Testing 14 moments of four fermion modes

The c are fermion operators, and n = c†c. Does any state have these means?
  (a) ⟨n₁⟩ = 0.64, ⟨n₂⟩ = 0.38, ⟨n₃⟩ = 0.68, ⟨n₄⟩ = 0.5, ⟨n₁n₂⟩ = 0.1, ⟨n₁n₄⟩ = 0.42, ⟨n₂n₃⟩ = 0.08, ⟨n₂n₄⟩ = 0, ⟨n₃n₄⟩ = 0.28, ⟨c†₁c₄⟩ = −0.34, ⟨n₂c†₁c₄⟩ = −0.1, ⟨n₃c†₁c₂⟩ = 0.14, ⟨n₃c†₂c₄⟩ = 0.22, ⟨c†₁c†₂c₄c₃⟩ = −0.3
  (b) ⟨n₁⟩ = 0.52, ⟨n₂⟩ = 0.42, ⟨n₃⟩ = 0.68, ⟨n₄⟩ = 0.78, ⟨n₁n₂⟩ = 0.12, ⟨n₁n₄⟩ = 0.22, ⟨n₂n₃⟩ = 0.22, ⟨n₂n₄⟩ = 0.08, ⟨n₃n₄⟩ = 0.18, ⟨c†₁c₄⟩ = 0.02, ⟨n₂c†₁c₄⟩ = 0.44, ⟨n₃c†₁c₂⟩ = −0.36, ⟨n₃c†₂c₄⟩ = −0.16, ⟨c†₁c†₂c₄c₃⟩ = 0.04
  (c) ⟨n₁⟩ = 0.4, ⟨n₂⟩ = 0.9, ⟨n₃⟩ = 0.2, ⟨n₄⟩ = 0.5, ⟨n₁n₂⟩ = 0.4, ⟨n₁n₄⟩ = 0, ⟨n₂n₃⟩ = 0.1, ⟨n₂n₄⟩ = 0.4, ⟨n₃n₄⟩ = 0.1, ⟨c†₁c₄⟩ = 0.4, ⟨n₂c†₁c₄⟩ = 0.4, ⟨n₃c†₁c₂⟩ = 0, ⟨n₃c†₂c₄⟩ = −0.1, ⟨c†₁c†₂c₄c₃⟩ = −0.2
  (d) ⟨n₁⟩ = 0.78, ⟨n₂⟩ = 0.38, ⟨n₃⟩ = 0.38, ⟨n₄⟩ = 0.86, ⟨n₁n₂⟩ = 0.08, ⟨n₁n₄⟩ = 0.32, ⟨n₂n₃⟩ = 0.08, ⟨n₂n₄⟩ = 0.22, ⟨n₃n₄⟩ = 0.22, ⟨c†₁c₄⟩ = −0.12, ⟨n₂c†₁c₄⟩ = −0.36, ⟨n₃c†₁c₂⟩ = 0.28, ⟨n₃c†₂c₄⟩ = −0.16, ⟨c†₁c†₂c₄c₃⟩ = 0.24

(a) For A = x₁·n₁c₂ + x₂·c†₂c₄c₃ + x₃·n₃c₁ + x₄·c†₄c₂c₁ with real x, every state has ⟨A†A + AA†⟩ = xᵀMx ≥ 0 (the T2 condition). Here Mᵢⱼ is the real part of ⟨Oᵢ†Oⱼ + OⱼOᵢ†⟩, for the operators O in A. The given means are real, so the adjoint of each operator has the same mean:
  M₁₁ = ⟨n₁⟩; M₁₂ = 0; M₁₃ = −⟨n₃c†₁c₂⟩; M₁₄ = −⟨c†₁c₄⟩ + ⟨n₂c†₁c₄⟩
  M₂₂ = ⟨n₂⟩ − ⟨n₂n₃⟩ − ⟨n₂n₄⟩ + ⟨n₃n₄⟩; M₂₃ = −⟨c†₁c†₂c₄c₃⟩; M₂₄ = 0
  M₃₃ = ⟨n₃⟩; M₃₄ = ⟨n₃c†₂c₄⟩
  M₄₄ = ⟨n₄⟩ + ⟨n₁n₂⟩ − ⟨n₁n₄⟩ − ⟨n₂n₄⟩
With the given numbers, M = [[0.64, 0, −0.14, 0.24], [0, 0.58, 0.3, 0], [−0.14, 0.3, 0.68, 0.22], [0.24, 0, 0.22, 0.18]]. No principal 2 × 2 minor is negative. Completing squares,
  50xᵀMx = (1/29)(29x₂ + 15x₃)² + (1/9)(12x₁ + 11x₃ + 9x₄)² + (1/144)(48x₁ − 65x₃)² − (69085/4176)x₃².

The squared forms are independent, so a negative coefficient makes xᵀMx negative for some x, and no state has these means. For example, A = n₁c₂ + n₃c₁ − 2c†₄c₂c₁ demands ⟨n₁⟩ + ⟨n₃⟩ + 4⟨n₄⟩ + 4⟨c†₁c₄⟩ + 4⟨n₁n₂⟩ − 4⟨n₁n₄⟩ − 4⟨n₂n₄⟩ − 4⟨n₂c†₁c₄⟩ − 2⟨n₃c†₁c₂⟩ − 4⟨n₃c†₂c₄⟩ ≥ 0, but 0.64 + 0.68 + 4·0.5 + 4·(−0.34) + 4·0.1 − 4·0.42 − 4·(−0.1) − 2·0.14 − 4·0.22 = −0.08.

(b) With the given numbers, M = [[0.52, 0, 0.36, 0.42], [0, 0.3, −0.04, 0], [0.36, −0.04, 0.68, −0.16], [0.42, 0, −0.16, 0.6]]. Completing squares,
  50xᵀMx = (1/15)(15x₂ − 2x₃)² + (1/26)(26x₁ + 18x₃ + 21x₄)² + (1/8814)(−586x₃ + 339x₄)² − (9994/565)x₃².

No state has these means: A = n₁c₂ − n₃c₁ − c†₄c₂c₁ demands ⟨n₁⟩ + ⟨n₃⟩ + ⟨n₄⟩ + 2⟨c†₁c₄⟩ + ⟨n₁n₂⟩ − ⟨n₁n₄⟩ − ⟨n₂n₄⟩ − 2⟨n₂c†₁c₄⟩ + 2⟨n₃c†₁c₂⟩ + 2⟨n₃c†₂c₄⟩ ≥ 0, but 0.52 + 0.68 + 0.78 + 2·0.02 + 0.12 − 0.22 − 0.08 − 2·0.44 + 2·(−0.36) + 2·(−0.16) = −0.08.

(c) With the given numbers, M = [[0.4, 0, 0, 0], [0, 0.5, 0.2, 0], [0, 0.2, 0.2, −0.1], [0, 0, −0.1, 0.5]]. Completing squares,
  10xᵀMx = 4x₁² + (1/5)(5x₂ + 2x₃)² + (1/5)(−x₃ + 5x₄)² + x₃².

No square has a negative coefficient, which proves nothing by itself. But the means are those of −2|1100⟩ + |0110⟩ + 2|0101⟩ + |0011⟩ (created in the order of the modes), of squared norm 10.

(d) With the given numbers, M = [[0.78, 0, −0.28, −0.24], [0, 0.3, −0.24, 0], [−0.28, −0.24, 0.38, −0.16], [−0.24, 0, −0.16, 0.4]]. Completing squares,
  50xᵀMx = (3/5)(5x₂ − 4x₃)² + (4/5)(−3x₁ − 2x₃ + 5x₄)² + (1/155)(−94x₁ + 31x₃)² − (3907/155)x₁².

No state has these means: A = n₁c₂ + 2n₃c₁ + c†₂c₄c₃ + c†₄c₂c₁ demands ⟨n₁⟩ + ⟨n₂⟩ + 4⟨n₃⟩ + ⟨n₄⟩ − 2⟨c†₁c₄⟩ + ⟨n₁n₂⟩ − ⟨n₁n₄⟩ − ⟨n₂n₃⟩ − 2⟨n₂n₄⟩ + ⟨n₃n₄⟩ + 2⟨n₂c†₁c₄⟩ − 4⟨n₃c†₁c₂⟩ + 4⟨n₃c†₂c₄⟩ − 4⟨c†₁c†₂c₄c₃⟩ ≥ 0, but 0.78 + 0.38 + 4·0.38 + 0.86 − 2·(−0.12) + 0.08 − 0.32 − 0.08 − 2·0.22 + 0.22 + 2·(−0.36) − 4·0.28 + 4·(−0.16) − 4·0.24 = −0.2.